Closed-walk bounds for the Γ-matrix Kitaev model on a modulated square lattice, K = (1, 2, 2, 3)

Spins 3/2, each with five anticommuting Hermitian matrices Γ that square to 1, sit on an infinite square lattice with a periodic pattern of couplings. Its 2D cell has four sites (A1 to A4), and A3(1,0) is A3 shifted by (1,0) cells. Each cell's eight bonds form four symmetry classes:
class 1, K₁ = 1: A1–A3(1,0), A2–A4 (making dimers)
class 2, K₂ = 2: A1–A2(0,−1), A3–A4(0,−1) (making dimers)
class 3, K₃ = 2: A1–A3, A2–A4(1,0) (making dimers)
class 4, K₄ = 3: A1–A2, A3–A4 (making dimers)
A site uses a different Γ for each of its bonds in H = Σ K ΓᵢΓⱼ. Bound the ground-state energy per site, e, without assuming a flux sector.

Bounds are rounded outwards (lower ones down, upper ones up), and any percentage after “over” down. Gaps come from the printed bounds.

Kitaev's mapping turns H into free Majorana fermions with conserved bond signs uᵢⱼ = −uⱼᵢ = ±1. For the best signs, e = −⟨|ε|⟩/2, averaged over the eigenvalues ε of Mᵢⱼ = iKuᵢⱼ. Row sums show |ε| ≤ 8. The moments μₙ = ⟨εⁿ⟩ count closed walks, and odd loops cancel against their reverses. Let w₁, w₂, w₃, w₄, w₅, w₆ be the mean product of iu around these loops, from −1 (π flux) to 1:
w₁: A1–A2–A4–A3, two squares a cell
w₂: A1–A3–A4(0,−1)–A2(0,−1), two squares a cell
w₃: A1–A2–A1(0,1)–A3(0,1)–A4–A3, two hexagons a cell
w₄: A1–A2–A4–A3–A4(0,−1)–A2(0,−1), two hexagons a cell
w₅: A1–A3–A4–A2–A4(1,0)–A3(1,0), two hexagons a cell
w₆: A1–A3–A4(0,−1)–A2(0,−1)–A4(1,−1)–A3(1,0), two hexagons a cell
With ΣK² = 18 at A1,
  μ₂ = 18
  μ₄ = 534 + 72w₁ + 32w₂
  μ₆ = 18564 + 5292w₁ + 2832w₂ + 864w₃ + 216w₄ + 216w₅ + 96w₆
  μ₈ = 700726 + 306576w₁ + 181376w₂ + 86400w₃ + 24192w₄ + 25632w₅ + 12032w₆ + 31360v
where −1 ≤ v ≤ 1 averages the 36 further loops a cell that 8 steps can trace.

Cauchy–Schwarz gives e ≥ −√μ₂/2 ≥ −2.1214. An even polynomial that touches t = |ε| from above at 3 and 6 uses more:
  32076 + 6075t² − 108t⁴ + t⁶ − 26244t = (t − 3)²(t − 6)²(99 + 18t + t²) ≥ 0.
Averaging gives 26244⟨|ε|⟩ ≤ 102318 − 2484w₁ − 624w₂ + 864w₃ + 216w₄ + 216w₅ + 96w₆, which is at most 106818, at w₁ = −1, w₂ = −1, w₃ = 1, w₄ = 1, w₅ = 1 and w₆ = 1. So e ≥ −17803/8748 > −2.0351.

For a trial sector, take u = 1 along each bond as listed, but −1 on A1–A3, A2–A4(1,0), A1–A2 and A3–A4, repeated in every cell. Then w₁ = −1, w₂ = −1, w₃ = 1, w₄ = 1, w₅ = 1 and w₆ = 1, and this sector has μ₄ = 430 and μ₆ = 11832. Hölder's inequality gives e ≤ −√(μ₂³/μ₄)/2 ≤ −1.8413, and polynomials under |ε| of degree 8 and 60 give −1.9749 and −2.0133. An uncertified band sum is −2.0137.

Any even polynomial above |ε| on [0, 8] bounds e from below once every loop is given its worst flux. A linear program picks one of each degree, and Sturm's theorem checks it. The last two columns describe the uncertified optimum, and like the gap they use the loop relations.
degree | loop types | e ≥ | with loop relations | relative gap to −2.0133 | touches at t | w₁, w₂, w₃, w₄
2 | 0 | −2.1214 | −2.1214 | 5.4% | 4.2 | –
4 | 2 | −2.0773 | −2.0773 | 3.2% | 4.0, 8.0 | −1, −1
6 | 6 | −2.0317 | −2.0317 | 0.91% | 3.0, 5.4 | −1, −1, 1, 1
8 | 17 | −2.0317 | −2.0281 | 0.74% | 2.9, 5.3, 8.0 | −1, −1, 1, 1
10 | 71 | −2.0317 | −2.0204 | 0.35% | 2.3, 4.3, 5.8 | −0.99, −0.99, 1, 1
The 2442 loop relations at degree 10 are among the linear inequalities that follow when two loops' signs fix that of a third.

The best lower bound is the table's entry for degree 10 with loop relations, from a separate polynomial that isn't printed. So −2.0204 ≤ e ≤ −2.0133. At degree 10 with the loop relations, w₁ ≥ −0.87 would force e ≥ −2.0132, so over 93% of those squares have π flux; and w₂ ≥ −0.78 would force e ≥ −2.0131, so over 89% of those squares have π flux; and w₃ ≤ 0.79 would force e ≥ −2.0130, so over 89% of those hexagons have zero flux. Only w₁, w₂ and w₃ were tested in this way.